Casimir inequalities for the spin-(½, 2) Heisenberg two-leg ladder

Each cell n ∈ ℤ has spins aₙ and bₙ of lengths ½ and 2 (ħ = 1), and

H = Σₙ [aₙ·aₙ₊₁ + bₙ·bₙ₊₁ + aₙ·bₙ].

Bound the ground-state energy per cell, e, in exact rationals by adding angular momenta.

Bounds and percentage ranges are rounded outwards (lower ends down, upper ends up), but a fraction's decimal after ≈ is rounded to the nearest. The gap and percentages come from the printed bounds.

Averaged over n, let x = ⟨aₙ·aₙ₊₁⟩, y = ⟨bₙ·bₙ₊₁⟩ and z = ⟨aₙ·bₙ⟩, so that e = x + y + z. A block here is two groups of spins, with one coupling inside each and one between them. The pairs in a group of total length A add up to [A(A + 1) − Σs(s + 1)]/2, and groups of lengths A ≥ B have a scalar product in [−B(A + 1), AB]. A block's lowest level is a linear inequality on the means, and a linear program combines these.

Single bonds give x ≥ −3/4, y ≥ −6 and z ≥ −3/2, so e ≥ −3/4 − 6 − 3/2 = −33/4 = −8.25.

Blocks of three spins:
- a₁·(b₁ + a₂) ≥ −½×(5/2 + 1), so x + z ≥ −7/4 (the last optimum had −9/4).
- b₂·(b₁ + b₃) ≥ −2×(4 + 1), so y ≥ −5 (was −6).
Then e = (x + z) + y ≥ −7/4 − 5 = −27/4 = −6.75. An optimal point is x = −1/2, y = −5, z = −5/4.

Blocks of four spins:
- a₂·(a₁ + b₂ + a₃) ≥ −½×(3 + 1), so 2x + z ≥ −2 (was −9/4).
- b₂·(b₁ + a₂ + b₃) ≥ −2×(9/2 + 1), so 2y + z ≥ −11 (was −45/4).
Then e = (1/2)(2x + z) + (1/2)(2y + z) ≥ −1 − 11/2 = −13/2 = −6.5. An optimal point is x = −1/2, y = −5, z = −1. Such blocks of five or six gain nothing in x, y and z alone.

All two-group blocks of up to six among seven consecutive spins (ordered a₁, b₁, a₂, …), with 10 unknowns, stay at −13/2.

From above, take products of blocks in which two groups at full length are coupled to their least total spin. The projection theorem gives the moments, and a bond between blocks has their product. Periods of 1, 2, 3 and 4 cells were searched.
- Single spins, repeated every two cells: point a₁, b₂ up and b₁, a₂ down. Then x = −1/4, y = −4 and z = −1, so e ≤ −21/4 = −5.25.
- Pairs: nothing lower was found.
- Up to five spins, repeated every four cells: couple a₁ + b₂ + a₃ (spin 3) with a₂ to total spin 5/2, pointing up, so that, for example, ⟨a₂·b₂⟩ = −4/3, ⟨a₁·a₂⟩ = −1/3, ⟨bᶻ₂⟩ = 40/21, ⟨aᶻ₁⟩ = 10/21 and ⟨aᶻ₂⟩ = −5/14; couple b₃ + a₄ + b₅ (spin 9/2) with b₄ to total spin 5/2, pointing down, so that, for example, ⟨a₄·b₄⟩ = −11/9, ⟨b₃·b₄⟩ = −44/9, ⟨aᶻ₄⟩ = −55/126, ⟨bᶻ₃⟩ = −110/63 and ⟨bᶻ₄⟩ = 10/7. Then x = (−2×1/3 − 2×275/1323)/4 = −358/1323, y = (−2×4400/1323 − 2×44/9)/4 = −5434/1323 and z = (−2×1100/1323 − 4/3 − 11/9)/4 = −5581/5292, so e ≤ −1369/252 ≈ −5.4325.

Numerically, locally translation-invariant density matrices on 7 spins certify e ≥ −6.405 (1 s for the best cluster tried), and a matrix-product state of bond dimension 32 certifies e ≤ −6.173 (1 s). The gap between the rational bounds −13/2 and −1369/252 is 1.07, about 17% of |e| ≈ 6.173. By the numerical bounds, the rational lower bound's own error is 8 to 31% of that gap.

The matrix-product state has x = −0.319, y = −4.610 and z = −1.245 (uncertified). Its excess over −13/2, which includes its own error, is the sum of each inequality's slack times its multiplier:

inequality | slack | multiplier | product
2x + z ≥ −2 | 0.117 | 1/2 | 0.059
2y + z ≥ −11 | 0.535 | 1/2 | 0.268

These products, from the rounded means, add up to 0.327.

With coupling J on the z bonds, e = x + y + Jz. Other blocks then matter too:
- a₂·(a₁ + a₃) ≥ −½×(1 + 1), so x ≥ −1/2.

J | optimal x, y, z | e ≥
0 to 1 | −1/2, −5, −1 | −11/2 − J
1 to 4 | −1/4, −19/4, −3/2 | −5 − (3/2)J